Casimir bounds for V₉ as a 9-site fragment of the face-centred cubic lattice

Sites 1, 2, 3, 6, 7 are V⁴⁺ (s = 1/2); sites 4, 5, 8, 9 are V³⁺ (s = 1). H = Σ J Sᵢ·Sⱼ over 10 bonds (model values, cm⁻¹):
J = 60 on 2–4, 6–8
J = 20 on 1–2, 1–6, 2–6, 3–4, 3–5, 3–7, 7–8, 7–9
Bound E₀, the lowest of its 2592 energies, by splitting H into solvable pieces.

Bounds are rounded outwards (lower ones down, upper ones up). Gaps, the slack and its shares come from the printed numbers.

If H is a sum of pieces, E₀ is at least the sum of their lowest eigenvalues. S(A) sums the spins on the sites A, so S(A)² = Σ s(s+1) + 2Σ Sᵢ·Sⱼ. Two such spins of sizes a and b, coupled to c (written a ⊗ b → c), have S(A)·S(B) = [c(c+1) − a(a+1) − b(b+1)]/2. Images are under (2 6)(3 7)(4 8)(5 9).

Minimizing each bond, E₀ ≥ −4×20×(1/2)×(1/2 + 1) − 2×60×(1/2)×(1 + 1) − 4×20×(1/2)×(1 + 1) = −260. That would need S₂·S(1,4,6) = −2×0.75 − 1 = −2.5, below its minimum −1.5.

A star is a site with some of its neighbours. A linear program shares the couplings among stars:
  10 S₂·S(1,4,6) ≥ −10×(1/2)×(2 + 1) = −15; likewise S₆·S(1,2,8)
  10 S₃·S(4,5,7) ≥ −10×(1/2)×(5/2 + 1) = −17.5; likewise S₇·S(3,8,9)
  10 S₂·S(1,4) ≥ −10×(1/2)×(3/2 + 1) = −12.5; likewise S₆·S(1,8)
  10 S₃·S(4,5) ≥ −10×(1/2)×(2 + 1) = −15; likewise S₇·S(8,9)
  40 S₂·S₄ ≥ −40×(1/2)×(1 + 1) = −40; likewise S₆·S₈
Pairs in several pieces get their full J: 2×10 = 20 on 1–2, 2–6, 3–4, 3–5, 3–7; 40 + 2×10 = 60 on 2–4 (and pairs equivalent by symmetry). So E₀ ≥ −2×15 − 2×17.5 − 2×12.5 − 2×15 − 2×40 = −200. Triangles such as S(1,2,6)² gain nothing.

S(A)², S(B)² and S(A)·S(B) commute, so mixed pieces are solvable too, bonded or not:
  10 S₂·S(1,4,6) + 1.25 S(1,4,6)² is least at 1/2 ⊗ 2 → 3/2: 10×(−1.5) + 1.25×6 = −7.5 [2 images]
  10 S₃·S(4,5,7) ≥ −10×(1/2)×(5/2 + 1) = −17.5; likewise S₇·S(3,8,9)
  5 S₂·S(1,4) ≥ −5×(1/2)×(3/2 + 1) = −6.25; likewise S₆·S(1,8)
  10 S₃·S(4,5) ≥ −10×(1/2)×(2 + 1) = −15; likewise S₇·S(8,9)
  −2.5 S₄·S(1,6) + 1.25 S(1,6)² is least at 1 ⊗ 1 → 2: −2.5×1 + 1.25×2 = 0 [2 images]
  45 S₂·S₄ ≥ −45×(1/2)×(1 + 1) = −45; likewise S₆·S₈
Pairs in several pieces get their full J: 10 + 5 + 2×2.5 = 20 on 1–2; 2.5 − 2.5 = 0 on 1–4, 2–8; 45 + 10 + 5 = 60 on 2–4; 2×10 = 20 on 2–6, 3–4, 3–5, 3–7 (and pairs equivalent by symmetry). Subtract the squares' s(s+1) terms, 10×0.75 + 2.5×2 = 12.5. So E₀ ≥ −2×7.5 − 2×17.5 − 2×6.25 − 2×15 − 2×45 − 12.5 = −195.

Any state's mean energy bounds E₀ from above. A collinear state with 4, 5, 6, 7 down frustrates 1–2 and gives −2×30 − 4×10 − 3×5 + 5 = −110. In a coupled state Sᵢ acts as gᵢS(A) (projection theorem), with g = 1 at first. Joining A to B adds the energy K times the product S(A)·S(B), where K = Σ J gᵢgⱼ over the bonds between them:
  S₆ with S₈, 1/2 ⊗ 1 → 1/2: product (0.75 − 0.75 − 2)/2 = −1, K = 60, energy −60; g scales by (0.75 − 1)/0.75 = −1/3 and 4/3.
  S₂ with S₄, 1/2 ⊗ 1 → 1/2: product (0.75 − 0.75 − 2)/2 = −1, K = 60, energy −60; g scales by (0.75 − 1)/0.75 = −1/3 and 4/3.
  S(2,4) with S₅, 1/2 ⊗ 1 → 3/2: product (3.75 − 0.75 − 2)/2 = 0.5, K = 0, energy 0; g scales by (0.75 + 0.5)/3.75 = 1/3 and 2/3.
  S(2,4,5) with S₃, 3/2 ⊗ 1/2 → 1: product (2 − 3.75 − 0.75)/2 = −1.25, K = 20×(4/9) + 20×(2/3) = 200/9, energy −250/9; g scales by (3.75 − 1.25)/2 = 5/4 and −1/4.
  S(6,8) with S₉, 1/2 ⊗ 1 → 3/2: product (3.75 − 0.75 − 2)/2 = 0.5, K = 0, energy 0; g scales by (0.75 + 0.5)/3.75 = 1/3 and 2/3.
  S(6,8,9) with S₇, 3/2 ⊗ 1/2 → 1: product (2 − 3.75 − 0.75)/2 = −1.25, K = 20×(4/9) + 20×(2/3) = 200/9, energy −250/9; g scales by (3.75 − 1.25)/2 = 5/4 and −1/4.
  S(2,3,4,5) with S(6,7,8,9), 1 ⊗ 1 → 0: product (0 − 2 − 2)/2 = −2, K = 20×(−5/36)×(−5/36) + 20×(−1/4)×(−1/4) = 265/162, energy −265/81.
So E₀ ≤ −2×60 − 2×250/9 − 265/81 = −14485/81, with S = 1/2 carried by S₁.

method | certified E₀ | relative gap to −183.39
10 bonds | ≥ −260.00 | 42%
+ 19 stars | ≥ −200.00 | 9.1%
+ 1 triangle | ≥ −200.00 | 9.1%
12 pieces as above | ≥ −195.00 | 6.3%
best mixed pieces found (0.2 s) | ≥ −193.50 | 5.5%
SDP, ⟨O†O⟩ ≥ 0 for O linear in the spins (20 moments, <0.1 s) | ≥ −280.33 | 53%
SDP, O quadratic (278 moments, 0.1 s) | ≥ −184.14 | 0.41%
collinear | ≤ −110.00 | 40%
coupled | ≤ −178.82 | 2.5%
diagonalization (blocks ≤ 148, <0.1 s) | −183.40 to −183.39 | 0

Uncertified ⟨Sᵢ·Sⱼ⟩, averaged over images, in the ground state (coupled state in brackets): −0.092 (0.000) on 1–2, −0.979 (−1.000) on 2–4, −0.088 (−0.039) on 2–6, −0.641 (−0.556) on 3–4, −0.752 (−0.833) on 3–5, −0.236 (−0.125) on 3–7. The last split's slack, −183.39 + 195 = 11.61, divides among its pieces by how far their means in that state (from unrounded correlations) exceed their minima:
piece | mean | minimum | share with images
10 S₃·S(4,5,7) | −16.3 | −17.5 | 21%
10 S₃·S(4,5) | −13.93 | −15 | 18%
45 S₂·S₄ | −44.07 | −45 | 16%
10 S₂·S(1,4,6) + 1.25 S(1,4,6)² | −6.59 | −7.5 | 16%
5 S₂·S(1,4) | −5.35 | −6.25 | 16%
−2.5 S₄·S(1,6) + 1.25 S(1,6)² | 0.79 | 0 | 14%
Rounding makes the shares total 101%.

Diagonalization finds S = 1/2 for the ground state. It puts other total spins, led by 3/2, above −183.03, so at least 0.36 cm⁻¹ higher.